Three-spin clusters in a Heisenberg magnet on a ring of eight sites

Site i has spin sᵢ and spin vector Sᵢ (ħ = 1). Enclose the lowest eigenvalue E₀ of
  (a) H = S₁·S₂ + S₁·S₈ + 5S₂·S₃ + 2S₃·S₄ + S₄·S₅ + S₅·S₆ + 2S₆·S₇ + 5S₇·S₈, with all spins 1/2
  (b) H = 2S₁·S₂ + 4S₁·S₈ + S₂·S₃ + S₃·S₄ + S₄·S₅ + S₅·S₆ + 2S₆·S₇ + 4S₇·S₈, with all spins 1/2

Bounds are rounded outwards (lower ones down, upper ones up). Percentages come from the rounded numbers as printed.

(a) Giving each term its own lowest eigenvalue, E₀ ≥ −27/2. On the doublets of three spins ½, the swaps 2Sᵢ·Sⱼ + ½ act as reflections in mirrors 60° apart. So a cluster with couplings u, v, w has the levels −(u + v + w)/4 ± R/2, with R² = u² + v² + w² − uv − uw − vw, and a quartet at (u + v + w)/4. Split H into these parts:
  S₁·S₂ + (3/2)S₂·S₃ has R² = 1 + 9/4 − 3/2 = 7/4, minimum −5/8 − √7/4
  S₁·S₈ + (3/2)S₇·S₈ has R² = 7/4, minimum −5/8 − √7/4
  (7/2)S₂·S₃ + 2S₃·S₄ has R² = 49/4 + 4 − 7 = 37/4, minimum −11/8 − √37/4
  S₄·S₅ + S₅·S₆ has R² = 1 + 1 − 1 = 1, minimum −1
  2S₆·S₇ + (7/2)S₇·S₈ has R² = 4 + 49/4 − 7 = 37/4, minimum −11/8 − √37/4
The shared terms add up: 3/2 + 7/2 = 5 for S₂·S₃, S₇·S₈. So E₀ ≥ −5 − √7/2 − √37/2 ≥ −9.3643.

For an upper bound, take 3a − 2b + 2c − 3d, where a = (1,4)(2,3)(5,6)(7,8), b = (1,2)(3,4)(5,6)(7,8), c = (1,8)(2,3)(4,5)(6,7), d = (1,6)(2,3)(4,5)(7,8) are products of singlets (↑↓ − ↓↑)/√2. Between two of them, Sᵢ·Sⱼ is −3/4 or 3/4 times the overlap if their bonds link i to j in an odd or even number of steps, and otherwise 0. So
  ⟨a|H|a⟩ = (3/4)(−5 − 1 − 5) = −33/4
  ⟨a|b⟩ = −1/2, ⟨a|H|b⟩ = (−3/8)(−1 − 5 − 2 − 1 − 5) = 21/4
  ⟨a|c⟩ = 1/4, ⟨a|H|c⟩ = (3/16)(−1 − 5 − 1 − 1 − 2 − 5) = −45/16
  ⟨a|d⟩ = −1/2, ⟨a|H|d⟩ = (−3/8)(−5 − 1 − 1 − 5) = 9/2
  ⟨b|H|b⟩ = (3/4)(−1 − 2 − 1 − 5) = −27/4
  ⟨b|c⟩ = −1/8, ⟨b|H|c⟩ = (−3/32)(−1 − 1 − 5 − 2 − 1 − 1 − 2 − 5) = 27/16
  ⟨b|d⟩ = 1/4, ⟨b|H|d⟩ = (3/16)(−1 − 5 − 2 − 1 − 1 − 5) = −45/16
  ⟨c|H|c⟩ = (3/4)(−1 − 5 − 1 − 2) = −27/4
  ⟨c|d⟩ = −1/2, ⟨c|H|d⟩ = (−3/8)(−1 − 5 − 1 − 2 − 5) = 21/4
  ⟨d|H|d⟩ = (3/4)(−5 − 1 − 5) = −33/4
and ⟨H⟩ = [9·(−33/4) − 12·(21/4) + 12·(−45/16) − 18·(9/2) + 4·(−27/4) − 8·(27/16) + 12·(−45/16) + 4·(−27/4) − 12·(21/4) + 9·(−33/4)]/[9 − 12·(−1/2) + 12·(1/4) − 18·(−1/2) + 4 − 8·(−1/8) + 12·(1/4) + 4 − 12·(−1/2) + 9] = −109/12 ≤ −9.0833.

Hence −9.3643 ≤ E₀ ≤ −9.0833, a gap of 3.1% of the trial energy's depth below the spectrum's mean (at 0). Numerically (uncertified) E₀ ≈ −9.1660, so the lower bound has 71% of the slack.

(b) Term by term, E₀ ≥ −12. Split H into these parts:
  2S₁·S₂ + 2S₁·S₈ has R² = 4 + 4 − 4 = 4, minimum −2
  2S₁·S₈ + 2S₇·S₈ has R² = 4, minimum −2
  S₂·S₃ + S₃·S₄ has R² = 1, minimum −1
  S₄·S₅ + S₅·S₆ has R² = 1, minimum −1
  2S₆·S₇ + 2S₇·S₈ has R² = 4, minimum −2
Here 2 + 2 = 4 for S₁·S₈, S₇·S₈. So E₀ ≥ −8.

For an upper bound, take 2a − 2b + c − d, where a = (1,2)(3,4)(5,6)(7,8), b = (1,8)(2,3)(4,5)(6,7), c = (1,6)(2,3)(4,5)(7,8), d = (1,8)(2,7)(3,4)(5,6). So
  ⟨a|H|a⟩ = (3/4)(−2 − 1 − 1 − 4) = −6
  ⟨a|b⟩ = −1/8, ⟨a|H|b⟩ = (−3/32)(−2 − 4 − 1 − 1 − 1 − 1 − 2 − 4) = 3/2
  ⟨a|c⟩ = 1/4, ⟨a|H|c⟩ = (3/16)(−2 − 1 − 1 − 1 − 1 − 4) = −15/8
  ⟨a|d⟩ = −1/2, ⟨a|H|d⟩ = (−3/8)(−2 − 4 − 1 − 1 − 4) = 9/2
  ⟨b|H|b⟩ = (3/4)(−4 − 1 − 1 − 2) = −6
  ⟨b|c⟩ = −1/2, ⟨b|H|c⟩ = (−3/8)(−4 − 1 − 1 − 2 − 4) = 9/2
  ⟨b|d⟩ = 1/4, ⟨b|H|d⟩ = (3/16)(−4 − 1 − 1 − 1 − 1 − 2) = −15/8
  ⟨c|H|c⟩ = (3/4)(−1 − 1 − 4) = −9/2
  ⟨c|d⟩ = −1/8, ⟨c|H|d⟩ = (−3/32)(−2 − 4 − 1 − 1 − 1 − 1 − 2 − 4) = 3/2
  ⟨d|H|d⟩ = (3/4)(−4 − 1 − 1) = −9/2
and ⟨H⟩ = [4·(−6) − 8·(3/2) + 4·(−15/8) − 4·(9/2) + 4·(−6) − 4·(9/2) + 4·(−15/8) − 9/2 − 2·(3/2) − 9/2]/[4 − 8·(−1/8) + 4·(1/4) − 4·(−1/2) + 4 − 4·(−1/2) + 4·(1/4) + 1 − 2·(−1/8) + 1] = −164/23 ≤ −7.1304.

Hence −8 ≤ E₀ ≤ −7.1304, a gap of 12% of the trial energy's depth below the spectrum's mean (at 0). Numerically E₀ ≈ −7.3482, so the lower bound has 75% of the slack.